An acceptor in a cubic valence band under uniaxial strain

The Luttinger parameters are γ₁ = 1, γ₂ = 0.05 and γ₃ = 0.1. With spin-3/2 matrices J, in effective atomic units, H = 0.5625p² − 0.05Σ_a p_a²J_a² − 0.1Σ_(a<b) p_ap_b(J_aJ_b + J_bJ_a) − 0.25J_z² − 1/r. Enclose E, the lowest level with F_z = L_z + J_z ≡ 3/2 mod 4 and odd parity, in the 3D continuum.

Bounds, including intermediate ones, are rounded outwards (lower ones down, upper ones up). Gaps and percentages come from the printed numbers.

The bands' inverse masses are 0.9 and 1.1 along [001], and 0.8 and 1.2 along [111]. At p = 0 the states J_z = 3/2, 1/2, −1/2, −3/2 have energies −0.5625, −0.0625, −0.0625 and −0.5625, so the lowest edge is E₀ = −0.5625. The kinetic energy is ½p·Gp for a 12×12 matrix G, whose symmetric choice has eigenvalues 0.6697 (×4), 1.030 (×4), 1.2 (×2) and 1.4 (×2). The momenta commute, so −0.02iε_abc J_c + 0.07iε_abc J_c³ can be added to G_ab for free, which makes them 0.7920 (×4), 0.8043 (×4), 1.09875 (×2) and 1.70875 (×2).

The kinetic energy is at least 0.3955p², and the sector's lowest Coulomb level has n = 2, so E ≥ −1/(2·0.791·2²) − 0.5625 ≥ −0.7206. From above, the trial function r e^(−λr) with nℓ, m, spin = 2p, 0, 3/2 has ⟨H⟩ = 0.48λ² − 0.5λ − 0.5625, and λ = 0.52 gives E ≤ −0.6927.

To prove E ≥ ε, show that H − ε has no negative eigenvalue. For a share t of the kinetic energy, write H − ε = [t(p² + λ²)/2 − 1/r] + W. The bracket is diagonal in the Sturmians, which are Coulomb functions with the common exponent λ and ⟨1/r⟩ = 1. Its entries are tλn − 1, with n = radial nodes + ℓ + 1, so only the first few are negative. W is a sum of squares ‖Xψ‖². Projecting each Xψ on a few Sturmians can only lower it, and leaves a finite matrix (Bazley–Fox).

Now every square is projected on n ≤ N + 1 and ℓ ≤ max ℓ + 1. The upper bound is Rayleigh–Ritz's on n ≤ N, with its own λ, and both are checked in interval arithmetic.
N | max ℓ | functions | λ | t | lower | upper | gap/binding | seconds, given λ
2 | 1 | 3 | 0.6 | 0.75 | −0.6983 | −0.6927 | 0.042 | 0.1
3 | 2 | 6 | 0.6 | 0.73 | −0.6954 | −0.69331 | 0.016 | 0.1
4 | 3 | 16 | 0.8 | 0.41 | −0.69455 | −0.69408 | 0.0036 | 0.1
6 | 5 | 47 | 1 | 0.26 | −0.694320 | −0.6942702 | 3.8e-4 | 0.1
8 | 6 | 89 | 1 | 0.26 | −0.6942886 | −0.6942783 | 7.8e-5 | 0.1
11 | 7 | 212 | 1.2 | 0.18 | −0.6942812 | −0.69427944 | 1.3e-5 | 0.3
15 | 8 | 356 | 1.5 | 0.11 | −0.69427982 | −0.694279524 | 2.2e-6 | 0.6
19 | 9 | 690 | 1.5 | 0.11 | −0.694279578 | −0.694279530 | 3.6e-7 | 2
The binding energy obeys 0.131779530 ≤ E₀ − E ≤ 0.131779578, and relative gaps use its lower end. The earlier lower bound falls short of the best upper one by 20% (G's least eigenvalue).

At N = 11 and ε = −0.6942812, W = ½p·(G − 0.18)p + diag(0.0021812, 0.5021812, 0.5021812, 0.0021812).

Keeping only the lowest angular momenta, at N = 11 and the same λ, with t searched afresh:
max ℓ | its weight in ψ at N = 19 (uncertified) | lower | upper
1 | 0.9979 | −0.6987 | −0.69335
3 | 0.0020 | −0.6942833 | −0.6942785
5 | 1.4e-6 | −0.6942812 | −0.69427943

The best Ritz function's moments (uncertified), with the first trial's in brackets, are ⟨1/r⟩ ≈ 0.266 (0.260), ⟨r⟩ ≈ 4.72 (4.81), ⟨p²⟩ ≈ 0.283 (0.270), ⟨J_z⟩ ≈ 1.50 (1.50) and ⟨J_z²⟩ ≈ 2.25 (2.25).

Other levels, bounded the same way:
sector | level | lower | upper | level − E ≥ | ≤
F_z ≡ 3/2 mod 4, even | 1 | −1.07215 | −1.07195 | −0.37788 | −0.37767
F_z ≡ 1/2 mod 4, even | 1 | −0.62269 | −0.62234 | 0.07158 | 0.07194
F_z ≡ 1/2 mod 4, odd | 1 | −0.68662 | −0.68661 | 0.00765 | 0.00767

Varying the coefficient of J_z²:
coefficient of J_z² | E₀ | binding at least | at most
0 | 0 | 0.14576 | 0.14577
−0.125 | −9/32 | 0.13261 | 0.13262
−0.25 | −0.5625 | 0.13177 | 0.13178
−0.5 | −1.125 | 0.13122 | 0.13123
−1 | −2.25 | 0.13088 | 0.13089